Anticommutation bounds for the Kitaev–Γ model on a 12-site fragment of the triangular lattice

With Pauli matrices X, Y, Z on 12 sites, H is the sum of
−2XᵢXⱼ − YᵢZⱼ − ZᵢYⱼ on i–j = 3–5, 4–8, 6–7, 9–11
−2YᵢYⱼ − XᵢZⱼ − ZᵢXⱼ on i–j = 1–2, 3–6, 4–7, 5–9, 8–10
−2ZᵢZⱼ − XᵢYⱼ − YᵢXⱼ on i–j = 1–3, 2–4, 5–6, 7–8, 10–12
Bound its lowest eigenvalue E₀.

Bounds, including those on the stars' eigenvalues, are rounded outwards (lower ones down, upper ones up). Percentages come from the printed bounds.

The 42 terms alone give E₀ ≥ −14×2 − 28×1 = −56. If strings P anticommute in pairs, (Σ cP)² = Σ c². Split H into such groups, and add up their minima:
  −2X₃X₅ − 2Y₃Y₆ − 2Z₁Z₃ ≥ −√12
  −Y₃Z₅ − X₅Z₉ − Y₅X₆ ≥ −√3
  −Z₃Y₅ − X₃Z₆ − X₁Y₃ ≥ −√3
  −2X₄X₈ − 2Y₄Y₇ − 2Z₇Z₈ ≥ −√12
  −Y₄Z₈ − X₈Z₁₀ − X₇Y₈ ≥ −√3
  −Z₄Y₈ − X₄Z₇ − X₂Y₄ ≥ −√3
  −2X₆X₇ − 2Z₅Z₆ ≥ −√8
  −Y₆Z₇ − Z₄X₇ − Y₇X₈ ≥ −√3
  −Z₆Y₇ − Z₃X₆ − X₅Y₆ ≥ −√3
  −2X₉X₁₁ − 2Y₅Y₉ ≥ −√8
  −Y₉Z₁₁ − Z₅X₉ ≥ −√2
  −Z₉Y₁₁ ≥ −1
  −2Y₁Y₂ − 2Z₂Z₄ ≥ −√8
  −X₁Z₂ − Y₁X₃ ≥ −√2
  −Z₁X₂ − Y₂X₄ ≥ −√2
  −2Y₈Y₁₀ − 2Z₁₀Z₁₂ ≥ −√8
  −Z₈X₁₀ − Y₁₀X₁₂ ≥ −√2
  −X₁₀Y₁₂ ≥ −1
So E₀ ≥ −2×√12 − 6×√3 − 4×√8 − 4×√2 − 2×1 ≥ −36.292.

Halving some terms between two groups does better:
  −X₃X₅ − Z₃X₆ − X₁Y₃ ≥ −√3
  −X₃X₅ − Y₅Y₉ − Z₅Z₆ ≥ −√3
  −Y₃Z₅ − X₅Z₉ − Y₅X₆ ≥ −√3
  −Z₃Y₅ − Y₃Y₆ − Y₁X₃ ≥ −√3
  −X₄X₈ − Y₄Y₇ − Z₂Z₄ ≥ −√3
  −X₄X₈ − Y₈Y₁₀ − Z₇Z₈ ≥ −√3
  −Y₄Z₈ − X₄Z₇ − Z₂Z₄ ≥ −√3
  −Z₄Y₈ − Z₈X₁₀ − Y₇X₈ ≥ −√3
  −X₆X₇ − Y₃Y₆ − Z₅Z₆ ≥ −√3
  −X₆X₇ − X₃Z₆ − X₅Y₆ ≥ −√3
  −Y₆Z₇ − Y₄Y₇ − X₇Y₈ ≥ −√3
  −Z₆Y₇ − Z₄X₇ − Z₇Z₈ ≥ −√3
  −2X₉X₁₁ − Y₅Y₉ ≥ −√5
  −Y₉Z₁₁ − 0.5Z₅X₉ ≥ −√1.25
  −Z₉Y₁₁ − 0.5Z₅X₉ ≥ −√1.25
  −2Y₁Y₂ − 2Z₁Z₃ ≥ −√8
  −X₁Z₂ − X₂Y₄ ≥ −√2
  −Z₁X₂ − Y₂X₄ ≥ −√2
  −Y₈Y₁₀ − 2Z₁₀Z₁₂ ≥ −√5
  −0.5X₈Z₁₀ − X₁₀Y₁₂ ≥ −√1.25
  −0.5X₈Z₁₀ − Y₁₀X₁₂ ≥ −√1.25
So E₀ ≥ −12×√3 − 2×√5 − 4×√1.25 − √8 − 2×√2 ≥ −35.386.

Or split H into stars, each with half of each of one site's bonds. Their lowest eigenvalues are at least −2.68 for {1,2,9,10}, −3.346 for {3…8} and −2 for {11,12}, so E₀ ≥ −34.796.

From above, take a stabilizer state with X₉X₁₁ = Y₉Z₁₁ = Z₁Z₃ = X₁Y₃ = Z₂Z₄ = X₂Y₄ = Z₅Z₆ = X₅Y₆ = Z₇Z₈ = X₇Y₈ = Z₁₀Z₁₂ = X₁₀Y₁₂ = +1. Then Z₉Y₁₁ = X₉X₁₁·Y₉Z₁₁ = +1, Y₁X₃ = Z₁Z₃·X₁Y₃ = +1, Y₂X₄ = Z₂Z₄·X₂Y₄ = +1, Y₅X₆ = Z₅Z₆·X₅Y₆ = +1, Y₇X₈ = Z₇Z₈·X₇Y₈ = +1 and Y₁₀X₁₂ = Z₁₀Z₁₂·X₁₀Y₁₂ = +1. The other 24 terms average 0, as each anticommutes with one of these (X₃X₅ with Z₁Z₃, Y₃Z₅ with Z₁Z₃, Z₃Y₅ with X₁Y₃, X₄X₈ with Z₂Z₄, Y₄Z₈ with Z₂Z₄, Z₄Y₈ with X₂Y₄, X₆X₇ with Z₅Z₆, Y₆Z₇ with Z₅Z₆, …). So E₀ ≤ −6×2 − 12×1 = −24.

A Lanczos vector on 4096 states certifies E₀ ≤ −30.22200. Relative to that upper bound, the groups are 17% off, the stars 15% and the stabilizer state 21%. A moment bound minimizes ⟨H⟩ requiring only ⟨O†O⟩ ≥ 0, for O in the span of 1 and:
  the 36 single Paulis (594 moments after symmetry, 0.1 s): E₀ ≥ −51.129, 69% off
  the 42 terms, knowing only which anticommute (Lovász): E₀ ≥ −35.265, 17% off
  the terms, with their true products (723 moments, 0.2 s): E₀ ≥ −33.862, 12% off

Uncertified means of each type of term:
term | Lovász | last relaxation | a ground state
XX | 0.646 | 0.634 | 0.607
YZ | 0.646 | 0.622 | 0.569
ZY | 0.646 | 0.649 | 0.615
YY | 0.581 | 0.544 | 0.445
XZ | 0.581 | 0.529 | 0.418
ZX | 0.581 | 0.563 | 0.449
ZZ | 0.665 | 0.640 | 0.595
XY | 0.665 | 0.632 | 0.566
YX | 0.665 | 0.649 | 0.613